Where Temple's bound loses for ¹A₁′, ³E′ and ¹E′ in two electrons on four charges 3/4 (centred triangle, R = 2.5 bohr)

Two electrons move in the continuum around fixed point charges: X(2), X(3) and X(4) form an equilateral triangle, at a distance R from X(1) at its centre, where R = 2.5. In atomic units Ĥ = h₁ + h₂ + 1/r₁₂, with h = −∇²/2 − (3/4)/r_X(1) − (3/4)/r_X(2) − (3/4)/r_X(3) − (3/4)/r_X(4). Energies omit the Coulomb energy among the centres, 3·(9/16)/2.5 + 3·(9/16)/4.33 ≈ 1.065. The point group is D3h, with X(1) at (0, 0, 0), X(2) at (2.50, 0, 0), X(3) at (−1.25, 2.17, 0) and X(4) at (−1.25, −2.17, 0). In each of the sectors ¹A₁′ (totally symmetric), ³E′ (transforming like x) and ¹E′, the levels are E₀ ≤ E₁ ≤ …, with each multiplet counted once. How is a trial function's residual spread over kinetic energy, and what does weighting it gain?

Bounds are rounded outwards (lower ones and ρ down, upper ones up), and gaps and percentages come from the printed numbers. Gaps, w and w·m are rounded up, and shares of ‖r‖² down.

Certified lower bounds on the levels of h include −1.1746 (1a₁′), −0.8567 (1e′), −0.6358 (2a₁′), −0.5053 (2e′) and −0.3934 (3e′). Their sums bound the levels of Ĥ, as the repulsion is positive. Bazley's projection, 1/r₁₂ ≥ (Q r₁₂ Q)⁻¹ with Q spanned by the pairs of 38 orbitals, restores part of it:

sector | some low configurations without repulsion | Bazley's E₀ ≥ | Bazley's E₁ ≥
¹A₁′ | (1a₁′)² −2.3492, 1a₁′ 2a₁′ −1.8104, (1e′)² −1.7134 | −1.9168 | −1.4757
³E′ | 1a₁′ 1e′ −2.0313, 1a₁′ 2e′ −1.6799, 1a₁′ 3e′ −1.5680 | −1.7393 | −1.4336
¹E′ | 1a₁′ 1e′ −2.0313, (1e′)² −1.7134, 1a₁′ 2e′ −1.6799 | −1.6582 | −1.4534

For a normalized ψ of K symmetrized correlated Gaussians, λ = ⟨Ĥ⟩ is an upper bound and r = (Ĥ − λ)ψ is the residual. If λ < ρ ≤ E₁, then (Ĥ − E₀)(Ĥ − ρ) ≥ 0, which gives Temple's E₀ ≥ λ − ‖r‖²/(ρ − λ). Even with half its kinetic energy, h is certified to stay above −1.52. So with T the electrons' kinetic energy and any s > 0, Ĥ + c ≥ (T + s)/2 for c = 3.04 + s/2. Dividing the product by Ĥ + c discounts the residual's short wavelengths, and gives the weighted bound E₀ ≥ λ − μ(ρ + c)/(ρ − λ) for a certified μ ≥ 2⟨r|(T + s)⁻¹|r⟩. Both norms are rounded up far enough to cover the rounding of λ.

Both norms come from m(t) = ⟨r|exp(−tT)|r⟩, in which kinetic energies above about 1/t are damped: ‖r‖² = m(0), and μ must be at least 2∫exp(−st)m(t)dt over t > 0. That integrand is convex, so trapezoids overestimate it, and any μ ≥ Σ w·m will do. The weight w is exp(−st) times the lengths of the intervals beside t, with 2/s for the unbounded one. Each sector's first table has m for several bases, and that sum for the largest, all rounded up. Its second compares some smaller bases' gaps with their error, estimated by the height δ of their λ above the best one.

¹A₁′ has ρ = −1.476, s = 0.5 and c = 3.29:

t | m, K = 8 | m, K = 32 | m, K = 128 | w | w·m
0 | 0.143 | 0.0305 | 0.00499 | 2.00×10⁻⁵ | 9.98×10⁻⁸
2×10⁻⁵ | not computed | not computed | 0.000698 | 0.000100 | 6.98×10⁻⁸
0.0001 | not computed | not computed | 0.000190 | 0.000480 | 9.12×10⁻⁸
0.0005 | not computed | 0.00638 | 5.80×10⁻⁵ | 0.00190 | 1.11×10⁻⁷
0.002 | 0.0800 | 0.00237 | 2.06×10⁻⁵ | 0.00950 | 1.96×10⁻⁷
0.01 | 0.0373 | 0.000779 | 6.23×10⁻⁶ | 0.0478 | 2.98×10⁻⁷
0.05 | 0.00950 | 0.000208 | 1.81×10⁻⁶ | 0.186 | 3.37×10⁻⁷
0.2 | 0.00259 | 5.16×10⁻⁵ | 4.23×10⁻⁷ | 0.860 | 3.64×10⁻⁷
1 | 0.000292 | 5.25×10⁻⁶ | 4.11×10⁻⁸ | 2.92 | 1.21×10⁻⁷

The sum is at most 1.69×10⁻⁶. With μ = 1.69×10⁻⁶ and λ = −1.90672146 the gap is 1.69×10⁻⁶·1.814/0.43072146 ≤ 0.00000712, against Temple's 0.00499/0.43072146 ≤ 0.0116. So E₀ ∈ [−1.90672858, −1.90672146].

K | λ | δ | ‖r‖² | μ | Temple gap/δ | weighted gap/δ
2 | −1.865 | 0.0417 | 0.287 | 0.0866 | 18 | 9.7
4 | −1.893 | 0.0137 | 0.235 | 0.0308 | 41 | 9.8
8 | −1.9035 | 0.00322 | 0.143 | 0.00770 | 104 | 10
16 | −1.90614 | 0.000581 | 0.0631 | 0.00148 | 252 | 11
32 | −1.906654 | 6.75×10⁻⁵ | 0.0305 | 0.000186 | 1049 | 12

³E′ has ρ = −1.434, s = 0.5 and c = 3.29:

t | m, K = 8 | m, K = 32 | m, K = 128 | w | w·m
0 | 0.138 | 0.0401 | 0.00649 | 0.000100 | 6.49×10⁻⁷
0.0001 | not computed | not computed | 0.000483 | 0.000500 | 2.42×10⁻⁷
0.0005 | not computed | 0.0122 | 0.000172 | 0.00190 | 3.27×10⁻⁷
0.002 | not computed | 0.00478 | 7.10×10⁻⁵ | 0.00950 | 6.75×10⁻⁷
0.01 | 0.0363 | 0.00164 | 2.55×10⁻⁵ | 0.0478 | 1.22×10⁻⁶
0.05 | 0.0122 | 0.000520 | 7.92×10⁻⁶ | 0.186 | 1.48×10⁻⁶
0.2 | 0.00414 | 0.000127 | 1.96×10⁻⁶ | 0.860 | 1.69×10⁻⁶
1 | 0.000616 | 1.28×10⁻⁵ | 1.76×10⁻⁷ | 2.92 | 5.14×10⁻⁷

The sum is at most 6.80×10⁻⁶. With μ = 6.80×10⁻⁶ and λ = −1.7363790 the gap is 6.80×10⁻⁶·1.856/0.3023790 ≤ 0.0000418, against Temple's 0.00649/0.3023790 ≤ 0.0215. So E₀ ∈ [−1.7364208, −1.7363790].

K | λ | δ | ‖r‖² | μ | Temple gap/δ | weighted gap/δ
2 | −1.691 | 0.0454 | 0.260 | 0.0764 | 22 | 12
4 | −1.722 | 0.0144 | 0.213 | 0.0290 | 51 | 13
8 | −1.7315 | 0.00488 | 0.138 | 0.0108 | 95 | 14
16 | −1.7353 | 0.00108 | 0.0713 | 0.00229 | 219 | 13
32 | −1.73621 | 0.000169 | 0.0401 | 0.000411 | 785 | 15

¹E′ has ρ = −1.454, s = 0.5 and c = 3.29:

t | m, K = 8 | m, K = 32 | m, K = 128 | w | w·m
0 | 0.174 | 0.0477 | 0.00797 | 0.000100 | 7.97×10⁻⁷
0.0001 | not computed | not computed | 0.000766 | 0.000500 | 3.83×10⁻⁷
0.0005 | not computed | not computed | 0.000243 | 0.00190 | 4.62×10⁻⁷
0.002 | not computed | 0.00760 | 0.000103 | 0.00950 | 9.79×10⁻⁷
0.01 | 0.0616 | 0.00261 | 3.69×10⁻⁵ | 0.0478 | 1.77×10⁻⁶
0.05 | 0.0207 | 0.000695 | 1.22×10⁻⁵ | 0.186 | 2.27×10⁻⁶
0.2 | 0.00616 | 0.000188 | 3.43×10⁻⁶ | 0.860 | 2.95×10⁻⁶
1 | 0.000869 | 2.21×10⁻⁵ | 3.37×10⁻⁷ | 2.92 | 9.85×10⁻⁷

The sum is at most 1.06×10⁻⁵. With μ = 1.06×10⁻⁵ and λ = −1.6503169 the gap is 1.06×10⁻⁵·1.836/0.1963169 ≤ 0.0000992, against Temple's 0.00797/0.1963169 ≤ 0.0406. So E₀ ∈ [−1.6504161, −1.6503169].

K | λ | δ | ‖r‖² | μ | Temple gap/δ | weighted gap/δ
1 | −1.549 | 0.101 | 0.321 | 0.162 | 33 | 31
2 | −1.597 | 0.0533 | 0.296 | 0.0954 | 39 | 23
4 | −1.629 | 0.0213 | 0.232 | 0.0423 | 62 | 21
16 | −1.6488 | 0.00152 | 0.102 | 0.00352 | 344 | 22
32 | −1.65008 | 0.000237 | 0.0477 | 0.000650 | 1026 | 26

At most 2.72 m(t) of ‖r‖² can lie at kinetic energies T < 1/t, so the rest lies higher. That share is shown for the largest basis, using a lower bound on its ‖r‖². The table also gives the factors by which the error and the two norms fall as K grows, and the enclosure's width relative to the ionization energy (the ion's ground energy, from a separate trial function, less this level's upper bound: −1.174 + 1.906 = 0.732 for ¹A₁′, −1.174 + 1.736 = 0.562 for ³E′, −1.174 + 1.650 = 0.476 for ¹E′).

sector | share of ‖r‖² | K | δ falls by | μ by | ‖r‖² by | width | seconds for the largest basis
¹A₁′ | 1 − 2.72·0.000190/0.00498 ≥ 89% at T > 10000 | 8 → 32 | 48 | 41 | 4.7 | 0.00097% | 75
³E′ | 1 − 2.72·0.000483/0.00648 ≥ 79% at T > 10000 | 8 → 32 | 29 | 26 | 3.4 | 0.0074% | 64
¹E′ | 1 − 2.72·0.000766/0.00796 ≥ 73% at T > 10000 | 4 → 32 | 90 | 65 | 4.9 | 0.021% | 56